The ⁷K terms of g¹⁰ with Coulomb repulsion on a sphere: a test of Hund's first rule by pair counting

Ten electrons occupy the 18 states of one l = 4 shell, without spin–orbit coupling. With n_λ the number of pairs of orbital angular momentum λ,
H = 100 n₀ + 17 n₁ + 20 n₂ − 7 n₃ − n₄ − 17 n₅ − 6 n₆ − 18 n₇ + 20 n₈,
scaled and rounded from Coulomb repulsion on a sphere's surface, less its monopole part. Bound E, the lowest of the three ⁷K terms, and compare it with the term that Hund's rules pick.

Bounds are rounded outwards (lower ones down, upper ones up), the certificate's collected terms down, and the distance to Hund's term up. Gaps and percentages come from the printed numbers.

Hund's term ⁹G occurs once and contains the determinant with m = 4, …, −4 up and m = 4 down. That has n₀ = 1/9, n₁ = 10/3, n₂ = 5/9, n₃ = 70/9, n₄ = 1, n₅ = 110/9, n₆ = 13/9, n₇ = 50/3 and n₈ = 17/9, so E(⁹G) ≈ −455.22.

Minimizing ⟨H⟩ over mean n_λ ≥ 0, under conditions that every state obeys, bounds E from below. Of the 45 pairs, spin 3 makes Y = n₁ + n₃ + n₅ + n₇ = S(S + 1)/2 + 3·10·8/8 = 36 triplets. L = 7 fixes X = 2 n₁ + 6 n₂ + 12 n₃ + 20 n₄ + 30 n₅ + 42 n₆ + 56 n₇ + 72 n₈ at 56 + 10·8·20 = 1656. So E ≥ −673.7, at n₅ = 369/13, n₆ = 9 and n₇ = 99/13. The squares of the charge and spin multipoles of rank k ≤ 8 can't be negative: G_k = 10 + 2 Σ R_k n_λ ≥ 0 and G′_k = 30 + 2 (Σ_(λ odd) − 3 Σ_(λ even)) R_k n_λ ≥ 0, with the 6j symbol R_k = 9(−1)^λ{4 4 λ; 4 4 k}. The eight holes form pairs too. In a channel of w = 2λ + 1 (singlet) or 3(2λ + 1) (triplet) states, reordering the operators counts h_λ = n_λ + w(1 − 2·10/18) ≥ 0 of them, so n₀ ≥ 1/9, n₁ ≥ 1, n₂ ≥ 5/9, n₃ ≥ 7/3, n₄ ≥ 1, n₅ ≥ 11/3, n₆ ≥ 13/9, n₇ ≥ 5 and n₈ ≥ 17/9. With v particles unpaired (the seniority), the quasi-spin Casimir gives n₀ = (10 − v)(10 − v)/36. The levels divide into 1 with v = 6 and 2 with v = 8, so n₀ ≤ 4/9.

Each step imposes the violated condition that raises the bound most. Only the closest runners-up are named, and bounds come from the unrounded minima.
1. G₂ = 10 + (1540 n₀ + 1309 n₁ + 883 n₂ + 334 n₃ − 230 n₄ − 665 n₅ − 791 n₆ − 392 n₇ + 784 n₈)/770 is −27.6 there. Imposing G₂ ≥ 0 gives E ≥ −525.4, at n₃ ≈ 11.91, n₄ = 9, n₅ ≈ 0.610 and n₇ ≈ 23.48. In its place, G₆ (which was −11) would give −621.5, n₈ ≥ 17/9 would give −622.4 and n₁ ≥ 1 would give −640.7.
2. G₄ = 10 + (2002 n₀ + 1001 n₁ − 299 n₂ − 949 n₃ − 467 n₄ + 581 n₅ + 721 n₆ − 784 n₇ + 196 n₈)/1001 is −23.5 there. Imposing G₄ ≥ 0 gives E ≥ −435.6, at n₁ = 212/45, n₃ ≈ 8.92, n₅ ≈ 3.51, n₆ = 9 and n₇ ≈ 18.86. In its place, n₈ ≥ 17/9 would give −488.9, n₅ ≥ 11/3 would give −503.2 and n₁ ≥ 1 would give −510.2.
3. Imposing n₀ ≥ 1/9 gives E ≥ −428.6, at n₀ = 1/9, n₁ ≈ 4.56, n₃ ≈ 8.94, n₅ ≈ 3.60, n₆ = 80/9 and n₇ ≈ 18.90. In its place, G₃ (which was −12) would give −430.9.
4. G₃ = 10 − (770 n₀ + 539 n₁ + 167 n₂ − 191 n₃ − 365 n₄ − 245 n₅ + 119 n₆ + 392 n₇ − 196 n₈)/385 is −11.9 there. Imposing G₃ ≥ 0 gives E ≥ −424.0, at n₀ = 1/9, n₁ = 179/75, n₃ ≈ 10.79, n₅ ≈ 7.51, n₆ = 302/45, n₇ ≈ 15.32 and n₈ = 98/45. In its place, n₈ ≥ 17/9 would give −424.6.
5. Imposing n₂ ≥ 5/9 gives E ≥ −422.4, at n₀ = 1/9, n₁ ≈ 2.21, n₂ = 5/9, n₃ ≈ 10.19, n₅ ≈ 8.07, n₆ ≈ 6.19, n₇ ≈ 15.53 and n₈ ≈ 2.15. In its place, n₄ ≥ 1 would give −423.3.
6. Imposing n₄ ≥ 1 gives E ≥ −421.8, at n₀ = 1/9, n₁ ≈ 2.48, n₂ = 5/9, n₃ ≈ 9.10, n₄ = 1, n₅ ≈ 8.41, n₆ ≈ 5.27, n₇ ≈ 16.00 and n₈ ≈ 2.06. In its place, G₇ (which was −1.1) would give −422.0.
Now all 25 hold. For a certificate, subtract the conditions with rounded multipliers, collect terms, and give all 45 pairs the lowest coefficient:
H ≥ H − 13.205 G₂ − 4.2725 G₄ − 62.493 h₀ − 0.39017 G₃ − 2.7883 h₂ − 0.62794 h₄ + 12.568 (Y − 36) − 0.030385 (X − 1656)
≥ −571.687 + 3.332 n₀ + 3.332 n₁ + 3.331 n₂ + 3.332 n₃ + 3.332 n₄ + 3.332 n₅ + 3.332 n₆ + 3.332 n₇ + 3.331 n₈
≥ −571.687 + 45·3.331 ≥ −421.8.

The best ⁷K vector in 9 determinants, with n_λ ≈ 0.12, 2.72, 0.88, 7.07, 1.87, 11.83, 2.62, 14.38, 3.51, gives E ≤ −380.8. Its excess of 41.0 over −421.8 comes from the certificate's terms (multiplier times value in the unrounded state), led by 13.205·1.72 for G₂ (55%), 4.2725·3.31 for G₄ (34%), 0.39017·4.71 for G₃ (4%) and 2.7883·0.326 for h₂ (2%). The other 5% is rounding and smaller terms. The linear program (4 ms) leaves a gap of 55% of 74.5, that vector's distance to ⁹G. For O cubic in the fermion operators, O†O + OO† ≥ 0 has no three-body part. These T1 and T2 conditions (0.1 s) raise the bound to −408.9 (gap 38%).
So 46.3 ≤ E − E(⁹G) ≤ 74.5, with the lower bound from the run with T1 and T2, whose own certificate isn't printed. The ⁷K terms obey Hund's first rule, as is proved from step 2 on.

Lower and upper bounds on the lowest term of each of these types, measured from ⁹G:
term | how many | linear program | + T1, T2 | at most
⁷F | 4 | 33.0 | 44.9 | 58.7
⁷G | 3 | 32.9 | 44.7 | 70.9
⁷H | 4 | 32.9 | 45.1 | 64.4
⁷I | 3 | 33.0 | 45.7 | 65.8
⁷K | 3 | 33.4 | 46.3 | 74.5
⁷L | 2 | 33.9 | 47.1 | 75.3
⁷M | 2 | 34.5 | 48.0 | 73.7
⁷N | 1 | 35.1 | 49.1 | 81.7
⁷O | 1 | 35.7 | 50.2 | 63.4